# Decoupling the two spins with squares of Cholesky vectors: one C–H σ bond and one Ga–C σ bond of the molecule [CH3][Ga]([Cl])[Cl] with its C–Ga bond stretched to 2.40 Å

The molecule CH₃Cl₂Ga (SMILES [CH3][Ga]([Cl])[Cl], with its heavy atoms numbered from the left), with its C–Ga bond stretched from 2.04 to 2.40 Å. Bond lengths in Å: C–H6 1.09. We keep 4 electrons in 4 localized RHF/def2-SVP orbitals, and freeze the other 70. Filled in the mean field: 1 = σ(C–H6), 2 = σ(C–Ga). Empty: 3 = σ*(C–Ga), 4 = σ*(C–H6). The exchange integrals (pq|pq) listed below are rounded up, to keep the repulsion positive.

H = Σ h_pq E_pq + ½ Σ (pq|rs) (E_pq E_rs − δ_qr E_ps), where E_pq = a†_p↑ a_q↑ + a†_p↓ a_q↓. It is defined by these rounded integrals, in millihartree, with h_pq = h_qp and (pq|rs) = (qp|rs) = (rs|pq). Any others are zero.
h11 = −2057, h22 = −1641, h33 = −1213, h44 = −1194, h12 = −110, h13 = −31, h14 = −123, h23 = −270, h24 = −43, h34 = −37
(11|11) = 689, (11|22) = 357, (11|33) = 345, (11|44) = 629, (22|22) = 470, (22|33) = 416, (22|44) = 358, (33|33) = 400, (33|44) = 349, (44|44) = 629
(12|12) = 18, (13|13) = 17, (14|14) = 151, (23|23) = 112, (24|24) = 16, (34|34) = 17
(11|12) = 14, (11|14) = −2, (11|23) = 115, (11|24) = 23, (11|34) = 3, (22|12) = 21, (22|13) = 20, (22|14) = 69, (22|23) = 56, (22|24) = 6, (22|34) = 2, (33|12) = 14, (33|13) = 14, (33|14) = 74, (33|23) = 55, (33|24) = 3, (33|34) = −2, (44|12) = 8, (44|13) = −2, (44|14) = −9, (44|23) = 120, (44|24) = 16, (44|34) = −3
(12|13) = 15, (12|14) = 9, (12|23) = 8, (12|24) = 13, (12|34) = 13, (13|14) = 5, (13|23) = 1, (13|24) = 11, (13|34) = 14, (14|23) = 44, (14|24) = −6, (14|34) = −6, (23|24) = 2, (23|34) = −3, (24|34) = 15

Proved bounds are rounded outwards, and the gaps between them come from the printed numbers. Means, estimates and other approximate numbers below are rounded one at a time, so a list of them can miss its exact total in the last digit, and one that shows as zero may just be small. The bounds and gains that are used to compare choices come from unrounded coefficients, so a proof with rounded ones can differ from them. Choices that are combined are tuned again together, so their gains do not simply add.

The aim is to bound the lowest energy E of 4 electrons from below. Every level has a state with two electrons of each spin. One spin then has 6 states, against 36 for both together. So the plan is to pay for the repulsion between opposite spins with squares, and to solve what is left for each spin exactly.

## A trial state

H is small enough to diagonalize numerically, so we use the ground state and its energy to choose a short trial state, allowing up to seven configurations and 26 determinants in all. For an upper bound, mix these configurations, where |2200⟩ means a†_1↑ a†_1↓ a†_2↑ a†_2↓ acting on the vacuum, and so on:
φ1 = |2200⟩
φ2 = |2020⟩
φ3 = |0202⟩
φ4 = |↑↑↓↓⟩ − 2|↑↓↑↓⟩ + |↑↓↓↑⟩ + |↓↑↑↓⟩ − 2|↓↑↓↑⟩ + |↓↓↑↑⟩
φ5 = |0022⟩
The determinant |2200⟩ has the energy −2·2057 − 2·1641 + 689 + 470 + 4·357 − 2·18 = −4845. By the Slater–Condon rules, the lower triangle of ⟨φi|H + 4845|φj⟩ is
φ1: 0
φ2: 112, 740
φ3: 151, 0, 1674
φ4: 264, 186, 186, 15720
φ5: 0, 151, 112, 264, 2422
Take ψ = 200 φ1 − 29 φ2 − 18 φ3 − 3 φ4 + 3 φ5. Then ⟨ψ|H + 4845|ψ⟩ = −1365876 and ⟨ψ|ψ⟩ = 41282, so E ≤ −4845 − 1365876/41282 ≤ −4878.0.

## The repulsion between the spins

For one spin, let δn1 be the occupation of orbital 1 less its value in φ1, let T12 = a†_1 a_2 + a†_2 a_1, and so on, and let X_pq be δn_p for p = q and T_pq for p < q. Then
H = −1873 + H↑ + H↓ + C, with C = Σ (pq|rs) X_pq↑ X_rs↓.
Here H↑ has all the terms that act only on up electrons, along with the mean field of the down electrons in φ1, and likewise H↓. Eliminate δn4, since the δn add up to zero, and factorize C by Cholesky's method, each time taking the largest remaining diagonal element among the T that excite φ1. With the vectors rounded, and their weights lowered to keep the rest positive,
C = 150 L1↑ L1↓ + 98 L2↑ L2↓ + 16 L3↑ L3↓ + 8 L4↑ L4↓ + C′
L1 = T14 + 0.05 δn1 + 0.52 δn2 + 0.55 δn3 + 0.06 T12 + 0.03 T13 + 0.29 T23 − 0.04 T24 − 0.04 T34
L2 = T23 − 0.07 δn1 − 0.87 δn2 − 0.89 δn3 + 0.05 T12 + 0.01 T14 + 0.04 T24 − 0.01 T34
L3 = T13 + 0.11 δn1 + 1.17 δn2 + 0.8 δn3 + 0.87 T12 + 0.03 T14 − 0.02 T23 + 0.66 T24 + 0.84 T34
L4 = T24 + 0.74 δn1 − 1.83 δn2 − 1.7 δn3 + 0.46 T12 + 0.07 T13 − 0.04 T14 + 0.69 T34
Exact elimination shows that the matrix of C′ is positive too, so C′ is a sum of more such terms.

## The plain squares

The square (L↑ + L↓)² shows that L↑ L↓ ≥ −½ L↑² − ½ L↓². Using this for every term cancels the repulsion within each spin too, and leaves each spin the one-electron operator
F = −1634 − 402.5 δn1 − 295 δn2 + 36 δn3 + 373.5 δn4 − 55 T12 + T13 + 3 T14 + 1.5 T23 + T24 − 28 T34
Its lowest eigenvalue, rounded down and checked in exact arithmetic, gives Onsager's bound, E ≥ −1873 − 2·1634.1 = −5141.2, which is about 263.2 below the upper bound. In φ1, each T_ia from a filled to an empty orbital has ⟨T_ia²⟩ = 1, so these squares have the mean Σ (ia|ia) = 17 + 151 + 112 + 16 = 296.

## Squares that nearly vanish

Let A be the anti-Hermitian partner of L, with a†_i a_a − a†_a a_i in place of each such T_ia, and no other terms. Then L + A annihilates φ1. For any w > 0 and any y,
w |L↑ + y A↑ + L↓/4w|² = ½ L↑ L↓ + w |L↑ + y A↑|² + L↓²/16w,
where |B|² = B†B, and the same square with the spins exchanged pays for the other half. The plain square has w = ¼ and y = 0. With y near 1, a larger w lowers φ1 less, but lowers the state that L excites more. Suppose that L has the weight K, and that the state excited by its first T lies Δ above φ1 in F. If nothing else mattered, the best values would be w = √(Δ² + K²)/4K and y = Δ/√(Δ² + K²), and would raise the bound by K + Δ − √(Δ² + K²).

That estimate takes each vector alone, and ignores all other states and terms. The last column is what each really adds to those above it, with every w and y tuned (computed, not proved).

| vector | K | Δ | estimated w | estimated gain | computed gain |
| --- | --- | --- | --- | --- | --- |
| L1 | 150 | 776 | 1.3 | 135.6 | 140.5 |
| L2 | 98 | 331 | 0.9 | 83.8 | 71.6 |
| L3 | 16 | 438.5 | 6.9 | 15.7 | 21.6 |
| L4 | 8 | 668.5 | 20.9 | 8.0 | 6.9 |

Treat L1, L2, L3 and L4, and keep the plain squares for the rest. Each spin is then left with the matrix F − Σ K (w |L + y A|² + L²/16w − ½ L²). Rounding can spoil the best w and y, so for a proof we tune them three times, with different safety margins, and keep the best rounded set.
Tuning gives (w, y) = (0.91, 0.92) for L1, (w, y) = (0.58, 0.9) for L2, (w, y) = (1.3, 1.1) for L3 and (w, y) = (1.16, 0.97) for L4. With one spin's occupations written in a row, the diagonal elements of its matrix are then about
1100: −1513, 1010: −1469, 0110: −1369, 1001: −1124, 0101: −1281, 0011: −1330
Its lowest eigenvector has a weight of about 0.94 on the mean field, and its lowest eigenvalue is at least −1513.8. So E ≥ −1873 − 2·1513.8 = −4900.6.

The lower bound is at most 22.6 below the upper bound. Evaluating each nonnegative part in ψ shows where that slack lies.

| part | slack |
| --- | --- |
| the squares for L1 | 3.9 |
| the squares for L2 | 3.5 |
| the squares for L3 | 3.1 |
| the squares for L4 | 1.2 |
| the plain squares for the rest of C | 5.9 |
| each spin's matrix, above its lowest eigenvalue | 4.9 |
| rounding of the total and of the rows above | 0.1 |

We also tried measuring each X in the squares from a new centre, found by a numerical search. A proof with the new centres doesn't raise the bound, so keep the simpler one.

## Result

So −4900.6 ≤ E ≤ −4878.0 is proved for this Hamiltonian. The window is 22.6 millihartree wide, against the 33 by which the upper bound lies below the mean-field determinant. Diagonalizing in floating point gives E ≈ −4878.7, which isn't part of the proof.

# The same method for one C–H σ bond and one Ga–C σ bond of the molecule [CH3][Ga]([Cl])[Cl] with its C–Ga bond stretched to 2.85 Å

The molecule CH₃Cl₂Ga (SMILES [CH3][Ga]([Cl])[Cl], with its heavy atoms numbered from the left), with its C–Ga bond stretched from 2.04 to 2.85 Å. Bond lengths in Å: C–H6 1.09. We keep 4 electrons in 4 localized RHF/def2-SVP orbitals, and freeze the other 70. Filled in the mean field: 1 = σ(C–H6), 2 = σ(C–Ga). Empty: 3 = σ*(C–Ga), 4 = σ*(C–H6). The exchange integrals (pq|pq) listed below are rounded up, to keep the repulsion positive.

H = Σ h_pq E_pq + ½ Σ (pq|rs) (E_pq E_rs − δ_qr E_ps), where E_pq = a†_p↑ a_q↑ + a†_p↓ a_q↓. It is defined by these rounded integrals, in millihartree, with h_pq = h_qp and (pq|rs) = (qp|rs) = (rs|pq). Any others are zero.
h11 = −2013, h22 = −1446, h33 = −1205, h44 = −1138, h12 = −68, h13 = −25, h14 = −107, h23 = −270, h24 = −37, h34 = −38
(11|11) = 696, (11|22) = 327, (11|33) = 340, (11|44) = 632, (22|22) = 401, (22|33) = 376, (22|44) = 324, (33|33) = 381, (33|44) = 340, (44|44) = 628
(12|12) = 16, (13|13) = 19, (14|14) = 151, (23|23) = 117, (24|24) = 14, (34|34) = 18
(11|12) = 2, (11|13) = −3, (11|14) = 1, (11|23) = 124, (11|24) = 23, (11|34) = 3, (22|12) = 19, (22|13) = 18, (22|14) = 58, (22|23) = 38, (22|24) = 3, (22|34) = 3, (33|12) = 14, (33|13) = 13, (33|14) = 72, (33|23) = 52, (33|24) = 1, (33|34) = −2, (44|12) = −1, (44|13) = −4, (44|14) = −9, (44|23) = 126, (44|24) = 18, (44|34) = −3
(12|13) = 16, (12|14) = 12, (12|23) = 7, (12|24) = 10, (12|34) = 12, (13|14) = 7, (13|23) = 2, (13|24) = 11, (13|34) = 15, (14|23) = 43, (14|24) = −9, (14|34) = −6, (23|24) = 3, (23|34) = −3, (24|34) = 14

The aim is to bound the lowest energy E of 4 electrons from below. Every level has a state with two electrons of each spin. One spin then has 6 states, against 36 for both together.

## A trial state

H is small enough to diagonalize numerically, so we use the ground state and its energy to choose a short trial state, allowing up to seven configurations and 26 determinants in all. For an upper bound, mix these configurations, where |20↑↓⟩ means a†_1↑ a†_1↓ a†_3↑ a†_4↓ acting on the vacuum, and so on:
φ1 = |2200⟩
φ2 = |2020⟩
φ3 = |0202⟩
φ4 = |↑↑↓↓⟩ − 2|↑↓↑↓⟩ + |↑↓↓↑⟩ + |↓↑↑↓⟩ − 2|↓↑↓↑⟩ + |↓↓↑↑⟩
φ5 = |0022⟩
φ6 = |20↑↓⟩ − |20↓↑⟩
φ7 = |0220⟩
The determinant |2200⟩ has the energy −2·2013 − 2·1446 + 696 + 401 + 4·327 − 2·16 = −4545. By the Slater–Condon rules, the lower triangle of ⟨φi|H + 4545|φj⟩ is
φ1: 0
φ2: 117, 508
φ3: 151, 0, 1674
φ4: 258, 186, 186, 14400
φ5: 0, 151, 117, 258, 2192
φ6: 6, −82, 0, 264, −14, 2008
φ7: 19, 16, 18, −72, 14, 0, 1295
Take ψ = 200 φ1 − 43 φ2 − 18 φ3 − 3 φ4 + 4 φ5 − 2 φ6 − 2 φ7. Then ⟨ψ|H + 4545|ψ⟩ = −1784308 and ⟨ψ|ψ⟩ = 42309, so E ≤ −4545 − 1784308/42309 ≤ −4587.1.

## The repulsion between the spins

For one spin, let δn1 be the occupation of orbital 1 less its value in φ1, let T12 = a†_1 a_2 + a†_2 a_1, and so on, and let X_pq be δn_p for p = q and T_pq for p < q. Then
H = −1751 + H↑ + H↓ + C, with C = Σ (pq|rs) X_pq↑ X_rs↓.
Eliminate δn4, since the δn add up to zero, and factorize C by Cholesky's method, each time taking the largest remaining diagonal element among the T that excite φ1. With the vectors rounded, and their weights lowered to keep the rest positive,
C = 150 L1↑ L1↓ + 104 L2↑ L2↓ + 18 L3↑ L3↓ + 6 L4↑ L4↓ + C′
L1 = T14 + 0.07 δn1 + 0.44 δn2 + 0.54 δn3 + 0.08 T12 + 0.05 T13 + 0.28 T23 − 0.06 T24 − 0.04 T34
L2 = T23 − 0.05 δn1 − 1.01 δn2 − 0.92 δn3 + 0.03 T12 + 0.01 T14 + 0.05 T24 − 0.01 T34
L3 = T13 + 0.03 δn1 + δn2 + 0.7 δn3 + 0.83 T12 − 0.03 T14 − 0.01 T23 + 0.61 T24 + 0.82 T34
L4 = T24 + 0.86 δn1 − 2.58 δn2 − 2.31 δn3 + 0.22 T12 + 0.07 T13 + 0.04 T14 + 0.07 T23 + 0.72 T34
Exact elimination shows that the matrix of C′ is positive too, so C′ is a sum of more such terms.

## The plain squares

The square (L↑ + L↓)² shows that L↑ L↓ ≥ −½ L↑² − ½ L↓². Using this for every term cancels the repulsion within each spin too, and leaves each spin the one-electron operator
F = −1547.5 − 408 δn1 − 264 δn2 − 40.5 δn3 + 368.5 δn4 − 33 T12 − 0.5 T13 + 2.5 T14 − 6 T23 − 28.5 T34
Its lowest eigenvalue, rounded down and checked in exact arithmetic, gives Onsager's bound, E ≥ −1751 − 2·1547.7 = −4846.4, which is about 259.3 below the upper bound. In φ1, each T_ia from a filled to an empty orbital has ⟨T_ia²⟩ = 1, so these squares have the mean Σ (ia|ia) = 19 + 151 + 117 + 14 = 301.

## Squares that nearly vanish

The last column is what each really adds to those above it, with every w and y tuned (computed, not proved).

| vector | K | Δ | estimated w | estimated gain | computed gain |
| --- | --- | --- | --- | --- | --- |
| L1 | 150 | 776.5 | 1.3 | 135.6 | 138.6 |
| L2 | 104 | 223.5 | 0.6 | 81.0 | 66.2 |
| L3 | 18 | 367.5 | 5.1 | 17.6 | 15.6 |
| L4 | 6 | 632.5 | 26.4 | 6.0 | 7.1 |

Treat L1, L2, L3 and L4, and keep the plain squares for the rest.
Tuning gives (w, y) = (0.8, 0.91) for L1, (w, y) = (0.41, 0.81) for L2, (w, y) = (0.73, 0.98) for L3 and (w, y) = (1, 1.26) for L4. With one spin's occupations written in a row, the diagonal elements of its matrix are then about
1100: −1433, 1010: −1406, 0110: −1284, 1001: −1009, 0101: −1119, 0011: −1148
Its lowest eigenvector has a weight of about 0.88 on the mean field, and its lowest eigenvalue is at least −1434. So E ≥ −1751 − 2·1434 = −4619.

The lower bound is at most 31.9 below the upper bound.

| part | slack |
| --- | --- |
| the squares for L1 | 7.0 |
| the squares for L2 | 4.8 |
| the squares for L3 | 4.7 |
| the squares for L4 | 2.2 |
| the plain squares for the rest of C | 6.2 |
| each spin's matrix, above its lowest eigenvalue | 7.0 |

We also tried measuring each X in the squares from a new centre, found by a numerical search. A proof with the new centres raises the bound by only about 1.8, so keep the simpler one.

## Result

So −4619.0 ≤ E ≤ −4587.1 is proved for this Hamiltonian. The window is 31.9 millihartree wide, against the 42.1 by which the upper bound lies below the mean-field determinant. Diagonalizing in floating point gives E ≈ −4587.8, which isn't part of the proof.

# The same method for one C–H σ bond and one Ga–C σ bond of the molecule [CH3][Ga]([Cl])[Cl] with its C–Ga bond stretched to 5.05 Å

The molecule CH₃Cl₂Ga (SMILES [CH3][Ga]([Cl])[Cl], with its heavy atoms numbered from the left), with its C–Ga bond stretched from 2.04 to 5.05 Å. Bond lengths in Å: C–H6 1.09. We keep 4 electrons in 4 localized RHF/def2-SVP orbitals, and freeze the other 70. Filled in the mean field: 1 = σ(C–H6), 2 = σ(C–Ga). Empty: 3 = σ*(C–Ga), 4 = σ*(C–H6). The exchange integrals (pq|pq) listed below are rounded up, to keep the repulsion positive.

H = Σ h_pq E_pq + ½ Σ (pq|rs) (E_pq E_rs − δ_qr E_ps), where E_pq = a†_p↑ a_q↑ + a†_p↓ a_q↓. It is defined by these rounded integrals, in millihartree, with h_pq = h_qp and (pq|rs) = (qp|rs) = (rs|pq). Any others are zero.
h11 = −1881, h22 = −1068, h33 = −1087, h44 = −1000, h12 = 6, h13 = −4, h14 = −75, h23 = −291, h24 = −41, h34 = −32
(11|11) = 700, (11|22) = 241, (11|33) = 319, (11|44) = 632, (22|22) = 278, (22|33) = 279, (22|44) = 236, (33|33) = 320, (33|44) = 313, (44|44) = 625
(12|12) = 15, (13|13) = 23, (14|14) = 151, (23|23) = 138, (24|24) = 11, (34|34) = 18
(11|12) = −13, (11|13) = −8, (11|14) = 7, (11|23) = 154, (11|24) = 29, (11|34) = −9, (22|12) = 9, (22|13) = 8, (22|14) = 37, (22|24) = −2, (22|34) = 2, (33|12) = 8, (33|13) = 7, (33|14) = 67, (33|23) = 63, (33|34) = −5, (44|12) = −14, (44|13) = −7, (44|14) = −11, (44|23) = 150, (44|24) = 26, (44|34) = −13
(12|13) = 17, (12|14) = 15, (12|23) = 4, (12|24) = 6, (12|34) = 11, (13|14) = 6, (13|23) = 4, (13|24) = 10, (13|34) = 16, (14|23) = 43, (14|24) = −10, (14|34) = −6, (23|24) = 8, (23|34) = −10, (24|34) = 11

The aim is to bound the lowest energy E of 4 electrons from below. Every level has a state with two electrons of each spin. One spin then has 6 states, against 36 for both together.

## A trial state

H is small enough to diagonalize numerically, so we use the ground state and its energy to choose a short trial state, allowing up to seven configurations and 26 determinants in all. For an upper bound, mix these configurations, where |2↑↓0⟩ means a†_1↑ a†_1↓ a†_2↑ a†_3↓ acting on the vacuum, and so on:
φ1 = |2200⟩
φ2 = |2020⟩
φ3 = |0202⟩
φ4 = |2↑↓0⟩ − |2↓↑0⟩
φ5 = |0022⟩
φ6 = |↑↓↑↓⟩ − |↑↓↓↑⟩ − |↓↑↑↓⟩ + |↓↑↓↑⟩
φ7 = |20↑↓⟩ − |20↓↑⟩
The determinant |2200⟩ has the energy −2·1881 − 2·1068 + 700 + 278 + 4·241 − 2·15 = −3986. By the Slater–Condon rules, the lower triangle of ⟨φi|H + 3986|φj⟩ is
φ1: 0
φ2: 138, 300
φ3: 151, 0, 1675
φ4: 0, 126, 0, 536
φ5: 0, 151, 138, 0, 1973
φ6: −106, −42, −42, −80, −106, 3366
φ7: 16, −122, 0, −16, −12, −40, 1792
Take ψ = 100 φ1 − 42 φ2 − 9 φ3 + 8 φ4 + 4 φ5 + 3 φ6 − 3 φ7. Then ⟨ψ|H + 3986|ψ⟩ = −894875 and ⟨ψ|ψ⟩ = 12043, so E ≤ −3986 − 894875/12043 ≤ −4060.3.

## The repulsion between the spins

For one spin, let δn1 be the occupation of orbital 1 less its value in φ1, let T12 = a†_1 a_2 + a†_2 a_1, and so on, and let X_pq be δn_p for p = q and T_pq for p < q. Then
H = −1460 + H↑ + H↓ + C, with C = Σ (pq|rs) X_pq↑ X_rs↓.
Eliminate δn4, since the δn add up to zero, and factorize C by Cholesky's method, each time taking the largest remaining diagonal element among the T that excite φ1. With the vectors rounded, and their weights lowered to keep the rest positive,
C = 149 L1↑ L1↓ + 124 L2↑ L2↓ + 22 L3↑ L3↓ + 4 L4↑ L4↓ + C′
L1 = T14 + 0.12 δn1 + 0.32 δn2 + 0.52 δn3 + 0.1 T12 + 0.04 T13 + 0.28 T23 − 0.07 T24 − 0.04 T34
L2 = T23 − 0.01 δn1 − 1.29 δn2 − 0.86 δn3 + 0.02 T13 + 0.01 T14 + 0.09 T24 − 0.07 T34
L3 = T13 − 0.07 δn1 + 0.72 δn2 + 0.57 δn3 + 0.72 T12 − 0.01 T23 + 0.45 T24 + 0.72 T34
L4 = T24 + 1.05 δn1 − 3.62 δn2 − 3.46 δn3 − 0.02 T12 + 0.06 T13 + 0.07 T14 − 0.03 T23 + 0.88 T34
Exact elimination shows that the matrix of C′ is positive too, so C′ is a sum of more such terms.

## The plain squares

The square (L↑ + L↓)² shows that L↑ L↓ ≥ −½ L↑² − ½ L↓². Using this for every term cancels the repulsion within each spin too, and leaves each spin the one-electron operator
F = −1424.5 − 443.5 δn1 − 251 δn2 − 140.5 δn3 + 333.5 δn4 + 3 T12 − 2.5 T13 + 4 T14 − 28.5 T23 − 1.5 T24 − 44 T34
Its lowest eigenvalue, rounded down and checked in exact arithmetic, gives Onsager's bound, E ≥ −1460 − 2·1431.8 = −4323.6, which is about 263.3 below the upper bound. In φ1, each T_ia from a filled to an empty orbital has ⟨T_ia²⟩ = 1, so these squares have the mean Σ (ia|ia) = 23 + 151 + 138 + 11 = 323.

## Squares that nearly vanish

The last column is what each really adds to those above it, with every w and y tuned (computed, not proved).

| vector | K | Δ | estimated w | estimated gain | computed gain |
| --- | --- | --- | --- | --- | --- |
| L1 | 149 | 777 | 1.3 | 134.8 | 124.5 |
| L2 | 124 | 110.5 | 0.3 | 68.4 | 31.7 |
| L3 | 22 | 303 | 3.5 | 21.2 | 6.3 |
| L4 | 4 | 584.5 | 36.5 | 4.0 | 8.0 |

Treat L1, L2, L3 and L4, and keep the plain squares for the rest.
Tuning gives (w, y) = (0.56, 0.9) for L1, (w, y) = (0.27, 0.43) for L2, (w, y) = (0.41, 0.79) for L3 and (w, y) = (1.58, 1.91) for L4. With one spin's occupations written in a row, the diagonal elements of its matrix are then about
1100: −1335, 1010: −1318, 0110: −1246, 1001: −958, 0101: −875, 0011: −918
Its lowest eigenvector has a weight of about 0.59 on the mean field, and its lowest eigenvalue is at least −1346.5. So E ≥ −1460 − 2·1346.5 = −4153.

The lower bound is at most 92.7 below the upper bound.

| part | slack |
| --- | --- |
| the squares for L1 | 18.0 |
| the squares for L2 | 14.7 |
| the squares for L3 | 9.2 |
| the squares for L4 | 11.9 |
| the plain squares for the rest of C | 8.5 |
| each spin's matrix, above its lowest eigenvalue | 30.5 |
| rounding of the total and of the rows above | −0.1 |

## Recentring

Each spin can now move away from the mean field without paying for the repulsion between the two spins' displacements. To make it pay, measure each X from a new centre x. Then
C = Σ (pq|rs) [(X↑ − x)_pq (X↓ − x)_rs + x_pq (X↑ + X↓ − x)_rs].
Treat the first term as before, with the same A, and give each spin its own linear term and half of the constant. The best centres are the means of the X in the lowest state, or mixture of states, that results.

In the present eigenvector, the largest means are about −0.40 for δn2, 0.40 for δn3 and 0.97 for T23. A numerical search leads to the centres −0.01 for δn1, −0.25 for δn2, 0.25 for δn3, 0.01 for δn4, −0.03 for T12, −0.02 for T14, −0.03 for T23 and 0.05 for T34.
Tuning gives (w, y) = (0.62, 0.9) for L1, (w, y) = (0.28, 0.48) for L2, (w, y) = (0.64, 1.06) for L3 and (w, y) = (0.42, 0.95) for L4. With one spin's occupations written in a row, the diagonal elements of its matrix are then about
1100: −1325, 1010: −1313, 0110: −1205, 1001: −835, 0101: −899, 0011: −929
Its lowest eigenvector has a weight of about 0.99 on the mean field, and its lowest eigenvalue is at least −1326. So E ≥ −1460 − 2·1326 = −4112.

The lower bound is at most 51.7 below the upper bound.

| part | slack |
| --- | --- |
| the squares for L1 | 16.1 |
| the squares for L2 | 8.4 |
| the squares for L3 | 7.4 |
| the squares for L4 | 2.2 |
| the plain squares for the rest of C | 8.0 |
| each spin's matrix, above its lowest eigenvalue | 9.5 |
| rounding of the total and of the rows above | 0.1 |

## Result

So −4112.0 ≤ E ≤ −4060.3 is proved for this Hamiltonian. The window is 51.7 millihartree wide, against the 74.3 by which the upper bound lies below the mean-field determinant. Diagonalizing in floating point gives E ≈ −4062.0, which isn't part of the proof.